Three-index conditions on a few orbitals: phosphorane (PH₅) with P–H1 at 1.7 Å, (10e, 9o)

The model geometry is D3h, with these bond lengths in Å: P–H1, P–H2, P–H4 1.43; P–H3, P–H5 1.49. From there P–H1 is set to 1.7 Å, the pieces moving rigidly. H is the Coulomb Hamiltonian of 10 electrons in the 9 natural orbitals of a ¹A₁ CASSCF/def2-SVP solution, with 5 inner orbitals (3 a₁, 1 b₁, 1 b₂) kept full. This finite model is defined by its integrals in double precision, and its lower bounds say nothing about the continuum.

Orbitals (C2v labels; main atomic weights):
1 (a₁): σ(P–H); P 3s 57%, H3/H5 1s 23%
2 (b₂): σ(P–H3, P–H5); P 3p 55%, H3/H5 1s 44%
3 (b₁): σ(P–H2, P–H4); H2/H4 1s 50%, P 3p 48%
4 (a₁): σ(P–H); H2/H4 1s 37%, P 3p 32%
5 (a₁): mixed; H1 1s 48%, H3/H5 1s 25%
6 (a₁): σ*(P–H1); H1 1s 40%, P 3s 21%, P 3p 18%
7 (a₁): σ*(P–H2, P–H4); H2/H4 1s 41%, P 3p 29%
8 (b₂): σ*(P–H3, P–H5); H3/H5 1s 55%, P 3p 44%
9 (b₁): σ*(P–H2, P–H4); H2/H4 1s 49%, P 3p 48%

The determinant Φ with occupations |222220000⟩ lies at −343.3998 hartree. E is H's lowest singlet eigenvalue, in millihartree (mEh) from there, and −E will be called the correlation energy. On which orbitals must T1 and T2′ be imposed to mend the DQG lower bound?

Energy bounds are rounded outwards (lower ones down, upper ones up). The gaps and percentages that follow come from the printed numbers.

⟨H⟩ is linear in the one- and two-electron density matrices (the moments), so its minimum under conditions that every state obeys is a lower bound, here certified in interval arithmetic. The minimizing moments are called the optimum. With annihilators a, occupations n = a†a and their total N, ⟨B†B⟩ ≥ 0 for any linear combination B of monomials aa (D), a†a† (Q) or a†a (G). For aaa (T1) or a†aa (T2), the three-electron terms cancel in ⟨B†B + BB†⟩ ≥ 0. T2′ is ⟨B†B + CC†⟩ ≥ 0, where C is of type a†aa and B adds single annihilators to it. The moments are spin-invariant, and obey the sum rules ⟨X(N − 10)⟩ = ⟨XS_z⟩ = 0 for X = 1 or a†a.

Full CI (1,436 ¹A₁ functions) gives a state Ψ with the leading weights |222220000⟩ 0.939, |222202000⟩ 0.018, |221120101⟩ 0.0065, |220220002⟩ 0.0032, |212121010⟩ 0.0025, |202220020⟩ 0.0024 and occupations 1.989, 1.984, 1.979, 1.974, 1.949, 0.055, 0.027, 0.022, 0.021. Ψ proves E ≤ −74.842 and is numerically exact, so a lower bound's gap to that is its own slack. DQG gives E ≥ −91.97 in 0.3 s, a gap of 17.128 mEh, or 23% of the correlation energy.

Restricted to k orbitals, T1 and T2′ are matrices with one row for each operator, or k(2k² − k + 1) spin-adapted rows. The DQG optimum, with (uncertified) occupations 1.982, 1.977, 1.974, 1.968, 1.943, 0.070, 0.032, 0.026, 0.029, violates them by over 10⁻⁵ on 7 of the 36 pairs, 57 of the 84 triples and 119 of the 126 quadruples of orbitals. An eigenvalue is the least value of a condition's mean square over B with coefficients of norm 1. Each line below adds the conditions on one of the most violated sets to DQG, or on all sets of a size at once, as separate matrices.
orbitals | rows | lowest eigenvalue | E ≥ | DQG gap closed
{1,8} | 14 | −0.0018 | −91.87 | 0.6%
{8,9} | 14 | −0.0012 | −91.96 | 0.1%
{1,5,9} | 48 | −0.0034 | −91.81 | 0.9%
{6,7,9} | 48 | −0.0029 | −91.66 | 1.8%
{1,4,7} | 48 | −0.0026 | −91.90 | 0.4%
{1,4,6,7} | 116 | −0.0069 | −91.35 | 3.6%
{1,5,7,9} | 116 | −0.0061 | −91.61 | 2.1%
{3,4,7,9} | 116 | −0.0061 | −91.09 | 5.1%
{2,3,8,9} | 116 | −0.0052 | −91.67 | 1.8%
all pairs | 504 | – | −91.80 | 1.0%
all triples | 4032 | – | −90.77 | 7.0%

Now grow the best of those quadruples, 3 [σ(P–H2, P–H4)], 4 [σ(P–H)] and 7, 9 [σ*(P–H2, P–H4)], by adding each time the orbital that exposes the lowest eigenvalue. The DQG optimum violates T1 on the set. Take B₁ = a₉↑a₄↓a₄↑ and B₂ = a₉↑a₃↓a₃↑ (braces are anticommutators).
rounded mean of | Ψ | DQG
{B₁†, B₁} = n₄↑n₄↓n₉↑ + (1−n₄↑)(1−n₄↓)(1−n₉↑) = 1 − n₄↑ − n₄↓ − n₉↑ + n₄↑n₄↓ + n₄↑n₉↑ + n₄↓n₉↑ | 0.0088 | 0.0061
{B₂†, B₂} = n₃↑n₃↓n₉↑ + (1−n₃↑)(1−n₃↓)(1−n₉↑) | 0.0038 | 0.0010
{B₁†, B₂} = [n₉↑ + (1−n₉↑)]a†₄↑a†₄↓a₃↓a₃↑ = a†₄↑a†₄↓a₃↓a₃↑ | 0.0043 | 0.0055
In the last column the cross term's size exceeds the Cauchy–Schwarz limit √(0.0061×0.0010) = 0.0025. For B = B₁ − B₂, ⟨B†B + BB†⟩ = 0.0061 + 0.0010 − 2×0.0055 = −0.0039, against 0.0040 in Ψ.
The DQG optimum violates T2′ on the set. Take B₁ = a†₇↓a₉↑a₄↑ and B₂ = a†₉↓a₉↑a₃↑.
rounded mean of | Ψ | DQG
{B₁†, B₁} = n₄↑(1−n₇↓)n₉↑ + (1−n₄↑)n₇↓(1−n₉↑) = n₇↓ − n₄↑n₇↓ + n₄↑n₉↑ − n₇↓n₉↑ | 0.0083 | 0.0065
{B₂†, B₂} = n₃↑n₉↑(1−n₉↓) + (1−n₃↑)(1−n₉↑)n₉↓ | 0.0048 | 0.0034
{B₁†, B₂} = −[n₉↑ + (1−n₉↑)]a†₄↑a†₉↓a₇↓a₃↑ = −a†₄↑a†₉↓a₇↓a₃↑ | 0.0049 | 0.0067
In the last column the cross term's size exceeds the Cauchy–Schwarz limit √(0.0065×0.0034) = 0.0047. For B = B₁ − B₂, ⟨B†B + BB†⟩ = 0.0065 + 0.0034 − 2×0.0067 = −0.0035, against 0.0033 in Ψ. With 116 rows on {3,4,7,9} (0.2 s), E ≥ −91.09: 5.1% of the DQG gap is closed.

Adding orbital 1, 2, 5, 6 or 8 would expose an eigenvalue of −0.0050, −0.00099, −0.0034, −0.0030 or −0.0028, so 1 [σ(P–H)] is next. The previous optimum violates T1 on the enlarged set. Take B₁ = a₄↑a₃↓a₁↑, B₂ = a₄↓a₃↑a₁↑ and B₃ = a₉↓a₇↑a₁↑.
rounded mean of | Ψ | optimum
{B₁†, B₁} = n₁↑n₃↓n₄↑ + (1−n₁↑)(1−n₃↓)(1−n₄↑) = 1 − n₁↑ − n₃↓ − n₄↑ + n₁↑n₃↓ + n₁↑n₄↑ + n₃↓n₄↑ | 0.9758 | 0.9797
{B₂†, B₂} = n₁↑n₃↑n₄↓ + (1−n₁↑)(1−n₃↑)(1−n₄↓) | 0.9758 | 0.9789
{B₃†, B₃} = n₁↑n₇↑n₉↓ + (1−n₁↑)(1−n₇↑)(1−n₉↓) | 0.0067 | 0.0045
{B₁†, B₂} = [n₁↑ + (1−n₁↑)]a†₃↓a†₄↑a₄↓a₃↑ = a†₃↓a†₄↑a₄↓a₃↑ | −0.0035 | −0.0046
{B₁†, B₃} = [n₁↑ + (1−n₁↑)]a†₃↓a†₄↑a₉↓a₇↑ = a†₃↓a†₄↑a₉↓a₇↑ | 0.0400 | 0.0507
{B₂†, B₃} = [n₁↑ + (1−n₁↑)]a†₃↑a†₄↓a₉↓a₇↑ = a†₃↑a†₄↓a₉↓a₇↑ | −0.0418 | −0.0576
For B = B₁ − B₂ − 14B₃, the last column gives ⟨B†B + BB†⟩ = 0.9797 + 0.9789 + 196×0.0045 + 2×0.0046 − 28×0.0507 − 28×0.0576 = −0.1826, against 0.9814 in Ψ.
The previous optimum violates T2′ on the enlarged set. Take B₁ = a†₇↓a₃↑a₁↑, B₂ = a†₉↓a₄↑a₁↑ and B₃ = a†₃↓a₇↑a₁↑.
rounded mean of | Ψ | optimum
{B₁†, B₁} = n₁↑n₃↑(1−n₇↓) + (1−n₁↑)(1−n₃↑)n₇↓ = n₇↓ + n₁↑n₃↑ − n₁↑n₇↓ − n₃↑n₇↓ | 0.9760 | 0.9808
{B₂†, B₂} = n₁↑n₄↑(1−n₉↓) + (1−n₁↑)(1−n₄↑)n₉↓ | 0.9755 | 0.9786
{B₃†, B₃} = n₁↑(1−n₃↓)n₇↑ + (1−n₁↑)n₃↓(1−n₇↑) | 0.0065 | 0.0031
{B₁†, B₂} = −[n₁↑ + (1−n₁↑)]a†₃↑a†₉↓a₇↓a₄↑ = −a†₃↑a†₉↓a₇↓a₄↑ | 0.0033 | 0.0031
{B₁†, B₃} = −[n₁↑ + (1−n₁↑)]a†₃↑a†₃↓a₇↓a₇↑ = −a†₃↑a†₃↓a₇↓a₇↑ | 0.0406 | 0.0443
{B₂†, B₃} = [n₁↑ + (1−n₁↑)]a†₃↓a†₄↑a₉↓a₇↑ = a†₃↓a†₄↑a₉↓a₇↑ | 0.0400 | 0.0507
For B = B₁ + B₂ − 16B₃, the last column gives ⟨B†B + BB†⟩ = 0.9808 + 0.9786 + 256×0.0031 + 2×0.0031 − 32×0.0443 − 32×0.0507 = −0.2808, against 1.0429 in Ψ. With 230 rows on {1,3,4,7,9} (0.4 s), E ≥ −89.85: 12% of the DQG gap is closed.

Adding orbital 2, 5, 6 or 8 would expose an eigenvalue of −0.0018, −0.0059, −0.0064 or −0.0046, so 6 [σ*(P–H1)] is next. The previous optimum violates T1 on the enlarged set. Take B₁ = a₇↑a₆↑a₄↑ and B₂ = a₉↑a₆↑a₃↑.
rounded mean of | Ψ | optimum
{B₁†, B₁} = n₄↑n₆↑n₇↑ + (1−n₄↑)(1−n₆↑)(1−n₇↑) = 1 − n₄↑ − n₆↑ − n₇↑ + n₄↑n₆↑ + n₄↑n₇↑ + n₆↑n₇↑ | 0.00531 | 0.00657
{B₂†, B₂} = n₃↑n₆↑n₉↑ + (1−n₃↑)(1−n₆↑)(1−n₉↑) | 0.00388 | 0.00187
{B₁†, B₂} = [n₆↑ + (1−n₆↑)]a†₄↑a†₇↑a₉↑a₃↑ = a†₄↑a†₇↑a₉↑a₃↑ | −0.00343 | −0.00394
In the last column the cross term's size exceeds the Cauchy–Schwarz limit √(0.00657×0.00187) = 0.00351. For B = B₁ + 2B₂, ⟨B†B + BB†⟩ = 0.00657 + 4×0.00187 − 4×0.00394 = −0.00171, against 0.00711 in Ψ.
The previous optimum violates T2′ on the enlarged set. Take B₁ = a†₇↓a₇↑a₆↑ and B₂ = a†₉↓a₉↑a₆↑.
rounded mean of | Ψ | optimum
{B₁†, B₁} = n₆↑n₇↑(1−n₇↓) + (1−n₆↑)(1−n₇↑)n₇↓ = n₇↓ + n₆↑n₇↑ − n₆↑n₇↓ − n₇↑n₇↓ | 0.0056 | 0.0047
{B₂†, B₂} = n₆↑n₉↑(1−n₉↓) + (1−n₆↑)(1−n₉↑)n₉↓ | 0.0045 | 0.0031
{B₁†, B₂} = [n₆↑ + (1−n₆↑)]a†₇↑a†₉↓a₉↑a₇↓ = a†₇↑a†₉↓a₉↑a₇↓ | −0.0040 | −0.0046
In the last column the cross term's size exceeds the Cauchy–Schwarz limit √(0.0047×0.0031) = 0.0038. For B = B₁ + B₂, ⟨B†B + BB†⟩ = 0.0047 + 0.0031 − 2×0.0046 = −0.0014, against 0.0021 in Ψ. With 402 rows on {1,3,4,6,7,9} (0.7 s), E ≥ −87.33: 27% of the DQG gap is closed.

Adding orbital 2, 5 or 8 would expose an eigenvalue of −0.0019, −0.0088 or −0.0050, so 5 [mixed] is next. With 644 rows on {1,3,4,5,6,7,9} (1.8 s), E ≥ −82.79: 54% of the DQG gap is closed.

Adding orbital 2 or 8 would expose an eigenvalue of −0.0053 or −0.0048, so 2 [σ(P–H3, P–H5)] is next. With 968 rows on {1,2,3,4,5,6,7,9} (2.4 s), E ≥ −80.94: 64% of the DQG gap is closed.

Orbital 8 [σ*(P–H3, P–H5)] comes last. With 1,386 rows on {1,2,3,4,5,6,7,8,9} (4.2 s), E ≥ −75.067: 99% of the DQG gap is closed, and 0.225 mEh (0.30% of the correlation energy) is left.

Leaving one orbital out loses part of the full gain, from DQG to T1 and T2′ on all orbitals:
orbital | occupation in Ψ | E ≥ | share of the full gain lost
1 [σ(P–H)] | 1.989 | −83.80 | 52%
2 [σ(P–H3, P–H5)] | 1.984 | −80.65 | 33%
3 [σ(P–H2, P–H4)] | 1.979 | −80.26 | 31%
4 [σ(P–H)] | 1.974 | −84.02 | 53%
5 [mixed] | 1.949 | −82.86 | 46%
6 [σ*(P–H1)] | 0.055 | −82.74 | 45%
7 [σ*(P–H2, P–H4)] | 0.027 | −83.02 | 47%
8 [σ*(P–H3, P–H5)] | 0.022 | −80.94 | 35%
9 [σ*(P–H2, P–H4)] | 0.021 | −80.39 | 31%

So 7 of the 9 orbitals, with 46% of the rows, bring 54% of what all 9 gain.